Sharing out the kinetic energy in Li₂H₅¹⁰⁺ as a piece of the simple cubic lattice

Nuclei 1–7, of charges 1, 1, 3, 1, 3, 1, 1, are fixed at (0,0,1), (0,1,1), (1,1,0), (1,1,1), (1,2,1), (2,1,1) and (2,1,2), in units of 0.6. An electron in ℝ³, at distances r₁, …, r₇ from them, has H = −½Δ − 1/r₁ − 1/r₂ − 3/r₃ − 1/r₄ − 3/r₅ − 1/r₆ − 1/r₇ in atomic units. How well do fragments of fewer than 7 nuclei bound its ground energy E from below?

Bounds are rounded outwards (lower ones down, upper ones up). Gaps, and the percentages of them closed, come from the printed bounds.

The point group C₂ makes the sites within {1,7}, {2,6} and {3,5} equivalent. The distances are
site | to 1 | to 2 | to 3 | to 4 | to 5 | to 6 | to 7
1 | 0 | 0.6 | 1.04 | 0.849 | 1.34 | 1.34 | 1.47
2 | 0.6 | 0 | 0.849 | 0.6 | 0.849 | 1.2 | 1.34
3 | 1.04 | 0.849 | 0 | 0.6 | 0.849 | 0.849 | 1.34
4 | 0.849 | 0.6 | 0.6 | 0 | 0.6 | 0.6 | 0.849

If H is an average of Hamiltonians with charges on fewer sites, E is at least the average of their ground energies, since H's ground state is a trial state for each of these fragments. If each fragment's weight is shared among its images under C₂, it's enough to match the total charges 2 on {1,7}, 2 on {2,6}, 6 on {3,5} and 1 on {4}. Single atoms do best with charge 11 each and the weights 2/11, 2/11, 6/11 and 1/11, which gives E ≥ −60.5. For more sites, a search with linear programs picks weights, and charges in steps of 0.5. Beyond pairs it skips some sets of sites, favouring the most spread out. Pairs are certified in spheroidal coordinates, larger fragments by Birman–Schwinger.

With nearest-neighbour pairs:
−½Δ − 8.5/r₁ − 8.5/r₂ (sites 0.6 apart) ≥ −51.94, weight 4/17
−½Δ − 7.5/r₃ − 1/r₄ (sites 0.6 apart) ≥ −29.80, weight 4/17
−½Δ − 8/r₃ − 1/r₄ ≥ −33.68, weight 1/17
−½Δ − 8/r₃ − 1.5/r₄ ≥ −34.52, weight 8/17
The charges add up: (4/17)(8.5) = 2 on {1,7}; (4/17)(8.5) = 2 on {2,6}; (4/17)(7.5) + (1/17)(8) + (8/17)(8) = 6 on {3,5}; (4/17)(1) + (1/17)(1) + (8/17)(1.5) = 1 on {4}. So E ≥ −(4/17)(51.94) − (4/17)(29.80) − (1/17)(33.68) − (8/17)(34.52) ≥ −37.46.

With all pairs:
−½Δ − 5.5/r₁ − 5.5/r₄ (sites 0.849 apart) ≥ −22.53, weight 2/11
−½Δ − 5.5/r₁ − 5.5/r₅ (sites 1.34 apart) ≥ −19.36, weight 2/11
−½Δ − 5.5/r₂ − 5.5/r₆ (sites 1.2 apart) ≥ −19.94, weight 2/11
−½Δ − 5.5/r₃ − 5.5/r₅ (sites 0.849 apart) ≥ −22.53, weight 5/11
The charges add up: (2/11)(5.5) + (2/11)(5.5) = 2 on {1,7}; (2/11)(11) = 2 on {2,6}; (2/11)(5.5) + (5/11)(11) = 6 on {3,5}; (2/11)(5.5) = 1 on {4}. So E ≥ −(2/11)(22.53) − (2/11)(19.36) − (2/11)(19.94) − (5/11)(22.53) ≥ −21.49.

With triples:
−½Δ − 4/r₁ − 3.5/r₃ − 4/r₅ (sites 1.04, 1.34, 0.849 apart) ≥ −16.21, weight 5/12
−½Δ − 4/r₁ − 3/r₄ − 3.5/r₅ (sites 0.849, 1.34, 0.6 apart) ≥ −15.92, weight 1/12
−½Δ − 4/r₂ − 3.5/r₃ − 4/r₆ (sites 0.849, 1.2, 0.849 apart) ≥ −17.14, weight 1/4
−½Δ − 3/r₃ − 3/r₄ − 3/r₅ (sites 0.6, 0.849, 0.6 apart) ≥ −15.45, weight 1/24
−½Δ − 3.5/r₃ − 3/r₄ − 3.5/r₅ ≥ −17.67, weight 5/24
The charges add up: (5/12)(4) + (1/12)(4) = 2 on {1,7}; (1/4)(8) = 2 on {2,6}; (5/12)(7.5) + (1/12)(3.5) + (1/4)(3.5) + (1/24)(6) + (5/24)(7) = 6 on {3,5}; (1/12)(3) + (1/24)(3) + (5/24)(3) = 1 on {4}. So E ≥ −(5/12)(16.21) − (1/12)(15.92) − (1/4)(17.14) − (1/24)(15.45) − (5/24)(17.67) ≥ −16.70.

With quadruples:
−½Δ − 3/r₁ − 3/r₃ − 3/r₅ − 3/r₇ (sites 1.04, 1.34, 1.47, 0.849, 1.34, 1.04 apart) ≥ −14.45, weight 1/3
−½Δ − 3/r₂ − 3/r₃ − 3/r₅ − 3/r₆ (sites 0.849, 0.849, 1.2, 0.849, 0.849, 0.849 apart) ≥ −17.07, weight 1/3
−½Δ − 3/r₃ − 3/r₄ − 3/r₅ (sites 0.6, 0.849, 0.6 apart) ≥ −15.45, weight 1/3
The charges add up: (1/3)(6) = 2 on {1,7}; (1/3)(6) = 2 on {2,6}; (1/3)(6) + (1/3)(6) + (1/3)(6) = 6 on {3,5}; (1/3)(3) = 1 on {4}. So E ≥ −(1/3)(14.45) − (1/3)(17.07) − (1/3)(15.45) ≥ −15.66.

All 7 nuclei together, with 9 Sturmian shells each, give −15.320 ≤ E ≤ −15.253 in 1.3 s. Gaps are measured from −15.253.
fragments | site sets tried | lower | gap/(−E) | previous gap closed | added time
atoms | 4 | −60.5 | 297% | – | –
nearest-neighbour pairs | 3 | −37.46 | 146% | 51% | 0.6 s
all pairs | 11 | −21.49 | 41% | 72% | 0.5 s
triples | 13 | −16.70 | 9.5% | 77% | 41 s
quadruples | 11 | −15.66 | 2.7% | 72% | 34 s

By weight, the chosen pairs are 1.00 apart, against 0.936 over all 21 pairs. Searching again without one pair and its equivalents takes −21.49 to −23.70 for {3,5}, −21.96 for {2,6}, −21.72 for {1,5} and −21.60 for {1,4}. The pair bound lets each fragment choose its own state, with these uncertified moments:
state | ⟨−½Δ⟩ | ⟨1/r⟩ at 1,7 | ⟨1/r⟩ at 2,6 | ⟨1/r⟩ at 3,5 | ⟨1/r⟩ at 4
{1,4}, charges 5.5, 5.5 | 13.2 | 3.25 | – | – | 3.25
{1,5}, charges 5.5, 5.5 | 14.5 | 3.08 | – | 3.08 | –
{2,6}, charges 5.5, 5.5 | 14.2 | – | 3.10 | – | –
{3,5}, charges 5.5, 5.5 | 13.2 | – | – | 3.25 | –
all 7 | 4.7 | 0.965 | 1.40 | 2.19 | 2.19
On average they pay 13.6 of kinetic energy for 35.1 of attraction, where the real state pays 4.7 for 20.0.